Delsarte–Yudin and Cohn–Woo three-point bounds for 17 axes on ℝP³ with the Riesz repulsion 1/r⁶

N = 17 undirected axes in ℝ⁴ act as classical particles. Two at an angle θ have the distance r = sin θ. (As unit quaternions they are orientations of a rigid body, and θ is half the rotation angle.) The energy E sums 1/r⁶ over all 136 pairs, and E₀ is its minimum.

Bounds are rounded outwards (lower ones down, upper ones up). The percentages that pairs and triples leave or close come from the printed bounds.

With t = cos²θ, a pair has f(t) = 1/(1 − t)³. The zonal polynomials of ℝP³ are P₁ = (4t − 1)/3, P₂ = (16t² − 12t + 1)/5, P₃ = (64t³ − 80t² + 24t − 1)/7, P₄ = (256t⁴ − 448t³ + 240t² − 40t + 1)/9, … By the addition theorem, each structure factor S_k = 1 + (2/17) Σ_pairs P_k(t) is a sum of squares. For h = Σ c_k P_k,
E = 144.5 c₀ − 8.5 h(1) + Σ_pairs (f − h) + 8.5 Σ_(k≥1) c_k S_k,
so E₀ ≥ 144.5 c₀ − 8.5 h(1) if h ≤ f and c₁, c₂, … ≥ 0.

Where should h touch f? The uniform moments are ⟨t^j⟩ = 1/4, 1/8, 5/64, … If S₁ to S_m vanished, a particle's 16 partners would have Σ t^j = 17⟨t^j⟩ − 1 = 13/4, 9/8, 21/64, … up to j = m. Rule m, the Gauss or Radau quadrature for these sums, puts w partners at each root t of a polynomial. As f's derivatives are nonnegative, its Hermite interpolant there is an h ≤ f. Each has c_k ≥ 0, and proves E₀ ≥ 8.5 Σ w f. The last column is the rule's own 1 + Σ w P_(m+1)(t), which no real configuration can make negative. All entries are calculated from the unrounded t and w.
m | polynomial | t (w) | f(t) | lower bound | S_(m+1)
1 | 64t − 13 | 0.203 (16) | 1.976 | 268.7 | −1.5
2 | t(26t − 9) | 0 (6.61), 9/26 (9.39) | 1.000, 3.577 | 341.6 | 0.56
At m = 3, 112t² − 24t − 3 has a root outside (0, 1). Rule 2 has S₄ = 2.8, S₅ = −0.45, S₆ = 1.2, S₇ = 1.3, S₈ = 1.2. Imposing S_k ≥ 0 up to k = 14 gives 344.7.

For an explicit h of degree 2, round the nodes to 0, 0.35, 0.35 (doubled where h is tangent). Calculated unrounded and shown to 3 decimals, f's divided differences are
order 0: 1, 3.641, 3.641
order 1: 7.547, 16.806
order 2: 26.456
h = 1 + 7.547t + 26.456t(t − 0.35)
= 1 − 1.713t + 26.456t²
= 3.879 + 13.597 P₁ + 8.267 P₂.
Here f − h = t(t − 0.35)² f⁽³⁾(ξ)/6 ≥ 0, h(1) = 25.743 and E₀ ≥ 341.

Could real particles follow rule 2? Call its shells A, B. The polynomials ℓ_a = Σ ℓ_ak P_k that are 1 on shell a and 0 on the others are 0.2778 − 2.1667 P₁, 0.7222 + 2.1667 P₁. Sums of their products would be uniform averages, so a pair in shell c, at t, would carry 17 Σ ℓ_ak ℓ_bk P_k(t)/n_k − ℓ_a(1)δ_bc − ℓ_b(1)δ_ac triangles with the other sides a and b, where n_k = 1, 9 counts harmonics. The table uses the unrounded t and ℓ.
ab on c | Gram determinant (best signs) | count
AA on A | 1 | 2.134
AB on A | 0.654 | 3.477
BB on A | 0.308 | 5.912
AA on B | 0.654 | 2.449
AB on B | 0.308 | 4.163
BB on B | 0.369 | 4.226
The counts aren't all integers.

For three distinct particles x, y, z let u = x·y, v = x·z, p = y·z − uv and q = (1 − u²)(1 − v²). The zonal polynomials of the azimuths about x become Q₀ = 1, Q₁ = p, Q₂ = (3p² − q)/2, Q₃ = (5p³ − 3pq)/2, Q₄ = (35p⁴ − 30p²q + 3q²)/8, Q₅ = (63p⁵ − 70p³q + 15pq²)/8, … Averaged over triples, for i, j of the parity of k, M_k[i, j] = 15⟨u^i v^j Q_k⟩ + ⟨u^(i+j) (1 − u²)^k⟩ is positive semidefinite, by the same addition theorem, and the Gram determinant requires q ≥ p². A semidefinite program adds this up to total degree D, and interval arithmetic verifies its bound.
D | moments | nearest shells t (w) with w > 0.06, uncertified | lower bound | seconds
8 | 14 | 0.01 (7.1), 0.35 (8.9) | no gain | 0.2
12 | 33 | 0 (4.7), 0.04 (2.5), 0.35 (5.1), 0.37 (3.7) | 345.8 | 0.5
16 | 63 | 0 (4), 0.04 (3.3), 0.15 (0.2), 0.36 (8.5) | 348.38 | 1.3
20 | 107 | 0.0001 (3.4), 0.02 (3), 0.09 (1.2), 0.34 (0.8), 0.37 (7.6) | 348.78 | 6.0
24 | 168 | 0.0004 (3.5), 0.03 (3), 0.09 (1.1), 0.23 (0.1), 0.37 (8.3) | 348.89 | 47

The best of 1000 numerical descents has, numerically, 6 kinds of site (6 + 3 + 3 + 3 + 1 + 1), with t from 0 to 0.440. Its verified energy gives 348.89 ≤ E₀ ≤ 357.29. Pairs alone leave 3.5% of the upper bound. Triples close 0% of that at D = 8, 8.7% at D = 12, 29.2% at D = 16, 32.4% at D = 20 and 33.3% at D = 24, leaving 2.4%.

At D = 16 the gain over pairs (uncertified) falls to 92% without q ≥ p², 28% without M₁, 30% without M₂, 10% without M₃, 76% without M₄ and 66% without M₅. It stays above 95% without M₀. These tests don't cover the other constraints. At D = 24, S₁ to S₆ are 0.00014, 0.017, 0.68, 2.3, 0.24, 0.63 in the relaxed optimum and 0.0068, 0.047, 0.71, 2.2, 0.38, 0.70 in the trial. On the trial, the certificate's slack comes from M₄ (22%), M₂ (21%), M₅ (18%), penalized triangles (12%), M₃ (12%) and smaller terms (15%). No pair's slack can exceed the gap, so interval bounds on it show that a ground state has every r ≥ 0.4.